Seven quantum particles joined as a network of 14 bonds: bounds from springs

Seven distinguishable particles of mass 1 move in the two-dimensional continuum at zero total momentum. They are bonded along 12, 13, 14, 15, 23, 24, 25, 34, 35, 45, 46, 56, 57, 67, and H = Σpᵢ²/2mᵢ + Σ_bonds v(r), with ħ = 1. Bound the ground-state energy E for v = −1/r and v = r^(3/2).

Bounds are rounded outwards (lower ones down, upper ones up), and the constants in their formulas in the safe direction. Percentages come from the printed numbers.

If the kinetic energy is at least Σap², with each p conjugate to its bond, then E is at least the sum of the lowest levels e(a) of ap² + v. The naive split divides each particle's 1/2m equally among its bonds. Any springs kr²/2 on the bonds give a split that wastes nothing: if their ground state has ⟨r²⟩ = D on a bond, then a = kD²/2 and p = Σₗ⟨rₗ·r⟩pₗ/⟨r²⟩ (optimized Hall–Post). In the tables D, a and e are rounded down in turn, and sums count each bond of a row. For k = 1 the normal modes' z = ω² solve (z − 5)²(z − 7)(z³ − 11z² + 35z − 31) = 0, and are 1.49, 3.43, 5, 5, 6.09, 7, so Σω = ΣD ≈ 12.66.
bonds | naive a | D | a
12, 13, 23 | 1/8 + 1/8 = 1/4 | 0.894427 | 0.399999
14, 24, 34 | 1/8 + 1/10 = 9/40 | 0.865588 | 0.374621
15, 25, 35 | 1/8 + 1/12 = 5/24 | 0.850780 | 0.361913
45 | 1/10 + 1/12 = 11/60 | 0.795607 | 0.316495
46 | 1/10 + 1/6 = 4/15 | 0.973430 | 0.473782
56 | 1/12 + 1/6 = 1/4 | 0.917924 | 0.421292
57 | 1/12 + 1/4 = 1/3 | 1.040130 | 0.540935
67 | 1/6 + 1/4 = 5/12 | 1.095859 | 0.600453

For v = −1/r, scaling gives e(a) = −1/a. The best springs obey k ∝ 1/D^(3/2), solved by iteration (0.06 s) and rounded.
bond | naive e | e at k = 1 | tuned k | D | a | e
12 (×3) | −4.000 | −2.501 | 0.84 | 0.9622 | 0.3888 | −2.573
14 (×3) | −4.445 | −2.670 | 0.89 | 0.9264 | 0.3819 | −2.619
15 (×3) | −4.800 | −2.764 | 0.91 | 0.9123 | 0.3786 | −2.642
45 | −5.455 | −3.160 | 1 | 0.8580 | 0.3680 | −2.718
46 | −3.750 | −2.111 | 0.58 | 1.2347 | 0.4421 | −2.262
56 | −4.000 | −2.374 | 0.61 | 1.1932 | 0.4342 | −2.304
57 | −3.000 | −1.849 | 0.4 | 1.5749 | 0.4960 | −2.017
67 | −2.400 | −1.666 | 0.35 | 1.7292 | 0.5232 | −1.912
Summing over bonds gives E ≥ −58.340 (naive), −34.965 (k = 1) and −34.715 (tuned k). Parabolas α + 2.52 kr²/2 that touch v lie above it, so envelope theory gives Σα + Σω ≤ −26.019 + 10.927 × √2.52, and E ≤ −8.672. A Gaussian with variances sD has ⟨H⟩ ≤ 2.7317/s − 17.255/√s, so E ≤ −27.248 at s = 0.1. Write it as exp(−ρ²/4s). Any function of this hyperradius ρ sees at most −0.91057∇² − 55.944/ρ in 12 dimensions, the operator that reproduces those terms, so E ≤ −28.405.
Thus −34.715 ≤ E ≤ −28.405. Relative to the best upper bound, the three splits fall short by 105%, 23% and 22%, and the envelope misses by 69%. Tuning the springs closes 4% of the gap left at k = 1.

For v = r^(3/2), scaling gives e(a) ≥ 1.88446 a^(3/7). The best springs obey k ∝ 1/D^(1/4), solved by iteration (0.06 s) and rounded.
bond | naive e | e at k = 1 | tuned k | D | a | e
12 (×3) | 1.040 | 1.272450 | 0.97 | 0.906286 | 0.398356 | 1.270207
14 (×3) | 0.994 | 1.237202 | 0.98 | 0.875348 | 0.375454 | 1.238380
15 (×3) | 0.962 | 1.219038 | 0.98 | 0.860770 | 0.363053 | 1.220682
45 | 0.910 | 1.150955 | 1 | 0.803674 | 0.322945 | 1.160949
46 | 1.069 | 1.368198 | 0.95 | 0.994896 | 0.470163 | 1.363709
56 | 1.040 | 1.301050 | 0.96 | 0.939529 | 0.423703 | 1.304235
57 | 1.176 | 1.448173 | 0.93 | 1.075220 | 0.537585 | 1.444322
67 | 1.294 | 1.514430 | 0.92 | 1.136964 | 0.594636 | 1.508125
Summing over bonds gives E ≥ 14.477 (naive), 17.968876 (k = 1) and 17.969147 (tuned k). Parabolas α + 1.69 kr²/2 that touch v lie above it, so envelope theory gives Σα + Σω ≤ 2.708 + 12.439 × √1.69, and E ≤ 18.879. A Gaussian with variances sD has ⟨H⟩ ≤ 3.10956/s + 20.3081 s^(3/4), so E ≤ 17.988 at s = 0.403. Functions of its hyperradius see at most −1.03652∇² + 3.19868 ρ^(3/2) in 12 dimensions, so E ≤ 17.984.
Thus 17.969147 ≤ E ≤ 17.984. Relative to the best upper bound, the three splits fall short by 20%, 0.084% and 0.083%, and the envelope misses by 5.0%. Tuning the springs closes 2% of the gap left at k = 1.